Exactly solvable pieces for the SU(3) Heisenberg model on a 1/4-depleted triangular lattice, J = (1/4, 1, 1)

SU(3) spins, each with three colours, sit on an infinite triangular lattice with 1/4 of its sites removed. Its 2D cell has three sites (A1, A2, B), and B(1,0) is B shifted by (1,0) cells. Each cell's six bonds form three symmetry classes:
class 1, J₁ = 1/4: A1–B, A1–B(1,0), A2–B, A2–B(1,0) (making one-dimensional strands)
class 2, J₂ = 1: A1–A2(0,−1) (making dimers)
class 3, J₃ = 1: A1–A2 (making dimers)
H = Σ J Pᵢⱼ counts each bond once, and Pᵢⱼ swaps two sites' colours. Bound the ground-state energy per site, e.

Decimal bounds are rounded outwards (lower ones down, upper ones up). Gaps and percentages come from the printed numbers.

Let pₖ be the mean of ⟨P⟩ over class k. The classes have 4/3, 1/3 and 1/3 bonds per site, so e = (1/3)p₁ + (1/3)p₂ + (1/3)p₃. An operator inequality on a small piece, averaged over its symmetry copies, constrains p₁, p₂ and p₃ in any state. Minimizing e under such constraints gives a lower bound. A piece's sites are numbered as listed. The sum C of all swaps within a set equals Σ (column − row) over the boxes of its Young diagram, which has at most three rows, and subsets' diagrams combine by the Littlewood–Richardson rule. Diagrams are given by row lengths, in the order of the C terms.

Single bonds allow −1 ≤ p₁, p₂, p₃ ≤ 1, so e ≥ −1, with the optimum p = (−1, −1, −1).

Stars.
(a) On the three-arm star {A1, A2, B, A2(0,−1)}, P₁₂+P₁₃+P₁₄ = C(1…4) − C(2…4) has minimum −2, at [2,1,1] [2,1] (C = −2, 0), and next −1, at [3,1] [3] (C = 2, 3). Its bonds 1–3 (class 1), 1–4 (class 2) and 1–2 (class 3) give p₁ + p₂ + p₃ ≥ −2, which the last optimum's −3 violates.
By (a), e = (1/3)(p₁ + p₂ + p₃) ≥ −2/3, now at p = (0, −1, −1).

Simplices gain nothing, as p = (0, −1, −1) still satisfies the one inequality kept for these pieces: 2p₁ + p₃ ≥ −3, from equal weights on the triangle {A1, A2, B}.

Complete multipartite pieces.
(b) On the square {A1, A2, B, B(1,0)} (opposite corners first), P₁₃+P₁₄+P₂₃+P₂₄ = C(1…4) − C(3,4) − C(1,2) has minimum −2, at [2,1,1] [2] [1,1] (C = −2, 1, −1) and [2,2] [2] [2] (C = 0, 1, 1), up to swapping like groups of sites, and next 0, for example at [2,1,1] [1,1] [1,1] (C = −2, −1, −1). Its four bonds of class 1 give 4p₁ ≥ −2, which the last optimum's 0 satisfies.
They gain nothing, as p = (0, −1, −1) still satisfies the one inequality kept for these pieces.

Pieces with weighted inner bonds.
(c) On the 5-site piece {A1, A2(0,−1), A2, B, B(1,0)}, 2(P₃₄+P₃₅) + P₁₂+P₁₃+P₁₄+P₁₅ = C(1…5) − C(2…5) + 2C(3…5) − 2C(4,5) has minimum −4, at [2,2,1] [2,1,1] [1³] [1,1] (C = −2, −2, −3, −1), [2,2,1] [2,2] [2,1] [2] (C = −2, 0, 0, 1) and [3,1,1] [3,1] [2,1] [2] (C = 0, 2, 0, 1), and next −2. Its bonds 1–4, 1–5, 3–4, 3–5 (class 1), 1–2 (class 2) and 1–3 (class 3), counted with their weights, give 6p₁ + p₂ + p₃ ≥ −4, which the last optimum's −2 satisfies.
They gain nothing, as p = (0, −1, −1) still satisfies all 15 inequalities kept for these pieces. The others aren't listed here.

Trial states give upper bounds.
A group of n sites, antisymmetrized in n colours, has P = −1 inside. Between groups of n and m sites with s colours in common, ⟨P⟩ = s/(nm).
Colour {A1, A2} with 1,2, {B} with 3, {A1(0,1), A2(0,1)} with 1,3 and {B(0,1)} with 2, and repeat by (1,0) and (0,2). Then p₁ = 0, p₂ = 1/4 and p₃ = −1, so e ≤ −1/4 = −0.25.
Colour {A1, A2, B} with 1,2,3, and repeat in every cell. Then p₁ = (2 × (−1) + 2 × 1/3)/4 = −1/3, p₂ = 1/3 and p₃ = −1, so e ≤ −1/3 < −0.3333.
Random colours have e = 1/3, and the second state gains 2/3 on that.

Each row keeps the pieces above it, except in the last column. Gaps run from the exact fractions above to the −1/3 of the second state, relative to that gain.
pieces added | inequalities kept for these pieces (the strongest for each left side) | e ≥ | gap | e ≥ from these and single bonds
single bonds | 6 | −1.0000 | 100% | −1.0000
stars | 8 | −0.6667 | 50% | −0.6667
simplices | 1 | −0.6667 | 50% | −1.0000
complete multipartite pieces | 1 | −0.6667 | 50% | −0.8334
pieces with weighted inner bonds | 15 | −0.6667 | 50% | −0.7778
The last column also rests on:
  for complete multipartite pieces, e = (1/3)p₂ + (1/3)p₃ + (1/12)(4p₁) ≥ −1/3 − 1/3 − 1/6 = −5/6
  for pieces with weighted inner bonds, e = (5/18)p₂ + (5/18)p₃ + (1/18)(6p₁ + p₂ + p₃) ≥ −5/18 − 5/18 − 2/9 = −7/9
Of the inequalities kept in all rows together, 21 aren't printed above, as no bound in the table needs them.

So −0.6667 ≤ e ≤ −0.3333. With e ≤ −1/3, single bonds and the lettered inequalities force p₁ ≥ −0.500; p₂ ≤ 0.500; p₃ ≤ 0.500.

With unweighted pieces alone, the bound depends on the number of colours as follows:
colours | inequalities that decide | e ≥
2 | p₁ + p₂ + p₃ ≥ −1 (three-arm star) | −1/3
3 | p₁ + p₂ + p₃ ≥ −2 (three-arm star) | −2/3
4 | p₂ ≥ −1 (bond); p₃ ≥ −1 (bond); 2p₁ + p₂ + p₃ ≥ −3 (four-arm star) | −5/6
5, 6 or 8 | p₁ ≥ −1 (bond); p₂ ≥ −1 (bond); p₃ ≥ −1 (bond) | −1